The first gap of a non-separable two-dimensional optical lattice, without searching the zone

An atom in the infinite continuum has H = −(∂x² + 1.5∂y²) + V, of period 2π in each coordinate, with

V = −1.5 C₁ − C₂ − 2 C₃ − C₄
C₁ = cos x
C₂ = cos y
C₃ = cos 2x
C₄ = cos x cos y

All quantities are dimensionless, and Eₙ(k) is the nth Bloch level. Bound Δ = min E₂(k) − max E₁(k).

Bounds are rounded outwards (lower ones down, upper ones up). Percentages and bounds on Δ come from the printed numbers.

First compare with separable potentials. For factors in [−1, 1], a product falls short of 1 by at most the sum of their shortfalls, and is at most the mean of their squares. Both bounds are exact at the origin:

−1 + cos x + cos y ≤ C₄ ≤ 1/2 + (1/4) cos 2x + (1/4) cos 2y
V ≥ V₋ = −0.5 − 1.5 cos x − 2.25 cos 2x − cos y − 0.25 cos 2y
V ≤ V₊ = 1 − 2.5 cos x − 2 cos 2x − 2 cos y

Their bands are sums of one-dimensional bands, whose edges are periodic or antiperiodic levels. Leaving out the constants:

axis | V₋: band 1 starts above | V₋: band 2 starts above | V₊: band 1 ends below
x | −1.711 | 0.733 | −2.433
y | −0.320 | 0.815 | −0.866

So E₁ ≤ 1 − 2.433 − 0.866 = −2.299 and, exciting along y, E₂ ≥ −0.5 − 1.711 + 0.815 = −1.396. That proves Δ ≥ 0.903.

Next put walls at x, y = ±π. Every Bloch state is allowed by free (Neumann) walls, and every state within hard (Dirichlet) walls obeys any Bloch condition. So at all k, E₂ is at least the second free level N₂, and E₁ at most the first hard level D₁. The box's states separate by parity. Term by term, V ≥ v = −(1.5×1 + 1×1 + 2×1 + 1×1) = −5.5.

The factor cosⁿ(x/2) vanishes on the walls, and has ⟨−∂x²⟩ = n²/(8n − 4) and ⟨cos hx⟩ = n!²/[(n − h)!(n + h)!]. The product with n = 7 and 2 has kinetic energy 49/52 + 1/2, and ⟨C₁⟩ = 7/8, ⟨C₂⟩ = 2/3, ⟨C₃⟩ = 7/12 and ⟨C₄⟩ = 7/12. So D₁ ≤ −2.286.

N₂ is the least of the second all-even free level and the other parities' lowest ones.

In large bases of sines and cosines, Ritz's method and a Schur complement, with V ≥ −5.5 on the omitted functions, give:

walls | first function | its energy | lowest level | second level
free | 1 | 0 | [−2.370, −2.369] | [0.508, 0.509]
free | sin(y/2) | 0.875 | [−0.63847, −0.63846] | –
free | sin(x/2) | 1 | [0.651, 0.652] | –
free | sin(x/2) sin(y/2) | 1.625 | [1.331, 1.332] | –
hard | cos(x/2) cos(y/2) | −0.875 | [−2.33904, −2.33903] | –

So N₂ ≥ −0.63847, from the sin(y/2) level, D₁ ≤ −2.33903, and Δ ≥ 1.70056. Conversely, E₂ ≤ −0.63846 at k = (0, 1/2) and E₁ ≥ −2.33904 at (1/2, 1/2), so Δ ≤ 1.70058. Reflected in the walls, a box's states are Bloch states, and here the walls lose nothing within the precision. Smaller bases, with at least one function for each level, fall short of that upper bound on Δ as follows.

kinetic energy up to | free functions | N₂ ≥ | D₁ ≤ | Δ ≥ | relative shortfall | time
1 | 5 | −4.25 | −0.87 | −3.38 | 299% | 19 ms
2.5 | 10 | −2.94 | −0.87 | −2.07 | 222% | 32 ms
5 | 17 | −0.89 | −2.00 | 1.11 | 35% | 11 ms
10 | 33 | −0.658 | −2.306 | 1.648 | 3.1% | 11 ms
20 | 60 | −0.6386 | −2.3367 | 1.6981 | 0.15% | 16 ms
40 | 117 | −0.63847 | −2.33903 | 1.70056 | 0.0012% | 20 ms

Moving one pair of walls to 0 and 2π gives N₂ ≥ −2.369 and D₁ ≤ 0.803 for x; N₂ ≥ −2.34 and D₁ ≤ −0.635 for y. Each of these fails to separate the bands.